Quantum free energy of scalar vibrations on the Lieb lattice at T = 1/4

The infinite Lieb lattice has sites A, B and C in each cell (r₁,r₂). The bonds are A–B, A–B(−1,0), A–C, A–C(0,−1) and their translates, where a bare letter means cell 0. Each site has one displacement u, with mass 1 on A and 2 on B, C and a pinning energy (1/2)u². Bonds have energy ½κ(u − u′)², with κ = 1 on every bond. With ħ and Boltzmann's constant 1, bound W, the excess of the quantum over the classical free energy per mode.

Bounds are rounded outwards (lower ones down, upper ones up), and the gaps between them come from the printed numbers.

W is the mean of g = T ln(sinh y/y), y = 2√x, over the eigenvalues x = ω² of D, the matrix of force constants with each row divided by the mass of its site. As a sum of T ln(1 + x/ν²) over Matsubara frequencies ν, g(x) has derivatives of alternating sign. The absolute entries of D map the site weights (4, 1, 1) to (24, 11/2, 11/2), at most 6 times as much, so x ≤ 6, and pinning gives x ≥ 1/2.

Site A has four springs to mass 2, so Dᵢᵢ = 5 and (D²)ᵢᵢ = 5² + 4×1/2 = 27.
Each of the two sites B and C has two springs to mass 1, so Dᵢᵢ = 3/2 and (D²)ᵢᵢ = (3/2)² + 2×1/2 = 13/4.

For k = 0, 1, …, the moments mₖ = ⟨xᵏ⟩ begin 1, 8/3, 67/6, 683/12, 7385/24, 27061/16, 897289/96, 3314253/64. The means of (6 − x)xᵏ begin 10/3, 29/6, 121/12, 811/24, 2479/16, 76907/96. Those of (x − 1/2)xᵏ begin 13/6, 59/6, 154/3, 1117/4, 36899/24, 408053/48, and with both factors 19/6, 23/3, 115/4, 3313/24.

A Gauss, Radau or Lobatto rule replaces the spectrum by a few weighted nodes with the same moments up to order K, fixing none, one or both ends of x's range as nodes. The others are the roots of a polynomial that is orthogonal under the weight which vanishes at those ends. The rule integrates a Hermite interpolant of g, whose remainder has one sign, so rules with a node at 1/2 give lower bounds and the others upper bounds.
K = 1: Lobatto gives (20/33) g(1/2) + (13/33) g(6) ≈ 0.0475 + 0.2577, so W ≥ 0.305.
   Gauss gives g(8/3), so W ≤ 0.347.
K = 2: Radau gives (146/315) g(1/2) + (169/315) g(59/13) ≈ 0.0363 + 0.2841, so W ≥ 0.3204.
   Radau gives (200/273) g(29/20) + (73/273) g(6) ≈ 0.1517 + 0.1749, so W ≤ 0.3266.
K = 3: Lobatto gives (246/803) g(1/2) + 0.4606 g(46/19) + (523/2244) g(6) ≈ 0.02402 + 0.14757 + 0.15247, so W ≥ 0.3240.
   Gauss, from the roots of 146x² − 977x + 975, gives 0.6598 g(1.221) + 0.3402 g(5.471) ≈ 0.1174 + 0.2077, so W ≤ 0.3251.
K = 4: Radau, from the roots of 1046x² − 7219x + 7981, gives 0.088639 g(1/2) + 0.58200 g(1.3825) + 0.3293566 g(5.519039) ≈ 0.0069486 + 0.1155629 + 0.2023936, so W ≥ 0.324905.
   Radau, from the roots of 738x² − 4601x + 4439, gives 0.647162579 g(1.19312844) + 0.232088622 g(5.04128891) + 0.1207488 g(6) ≈ 0.11281381 + 0.13317895 + 0.07899235, so W ≤ 0.324986.
K = 5: Lobatto, from the roots of 4646x² − 31207x + 33373, gives 0.069695 g(1/2) + 0.59499790 g(1.3345678) + 0.2818768 g(5.382393) + 0.0534304 g(6) ≈ 0.0054635 + 0.1145340 + 0.1699747 + 0.0349535, so W ≥ 0.324925.
   Gauss, from the roots of 176x³ − 1538x² + 3525x − 2243, gives 0.5419969 g(1.090153) + 0.1343463 g(2.111223) + 0.3236568 g(5.537260) ≈ 0.0871642 + 0.0383923 + 0.1993848, so W ≤ 0.324942.
K = 6: Radau, from the roots of 3934x³ − 43875x² + 144337x − 122600, gives 0.0612175 g(1/2) + 0.59773853 g(1.3093642) + 0.03593870 g(4.271982) + 0.30510526 g(5.5714248) ≈ 0.00479897 + 0.11314382 + 0.01815951 + 0.18882766, so W ≥ 0.324929.
   Radau, from the roots of 43540x³ − 340276x² + 621387x − 313063, gives 0.260726 g(0.880655) + 0.4074537 g(1.503245) + 0.292569 g(5.43135) + 0.0392517 g(6) ≈ 0.0345726 + 0.0870513 + 0.1776313 + 0.0256780, so W ≤ 0.324934.

Gaps are relative to the last row's midpoint, W ≈ 0.325.
K | W ≥ | W ≤ | gap/W
6 | 0.3249299 | 0.3249332 | 0.0010%
7 | 0.32493185 | 0.32493246 | 0.00019%
8 | 0.324932356 | 0.324932413 | 1.8×10⁻⁵%
These rules and 20 exact moments took 0.04 s. The Wigner–Kirkwood series begins 4/9 − 67/270 + 2732/8505 − 211/405 ≈ −0.003469, with growing terms from the second on. At K = 8, knowing only x ≤ 12 gives W ≤ 0.324932432, and having no ceiling W ≤ 0.324932457, which multiply the gap by 1.3 and 1.8. A floor of 0 in place of 1/2 gives W ≥ 0.324932337, which multiplies it by 1.3.

The derivatives of √x and ln x alternate too, so the K = 8 rules put the zero-point energy per mode at 0.761050 ≤ ⟨ω⟩/2 ≤ 0.761070. Applied to T ln(2 sinh y), which includes the classical T ln(ω/T), they give the whole free energy per mode, 0.758696 ≤ f ≤ 0.758735.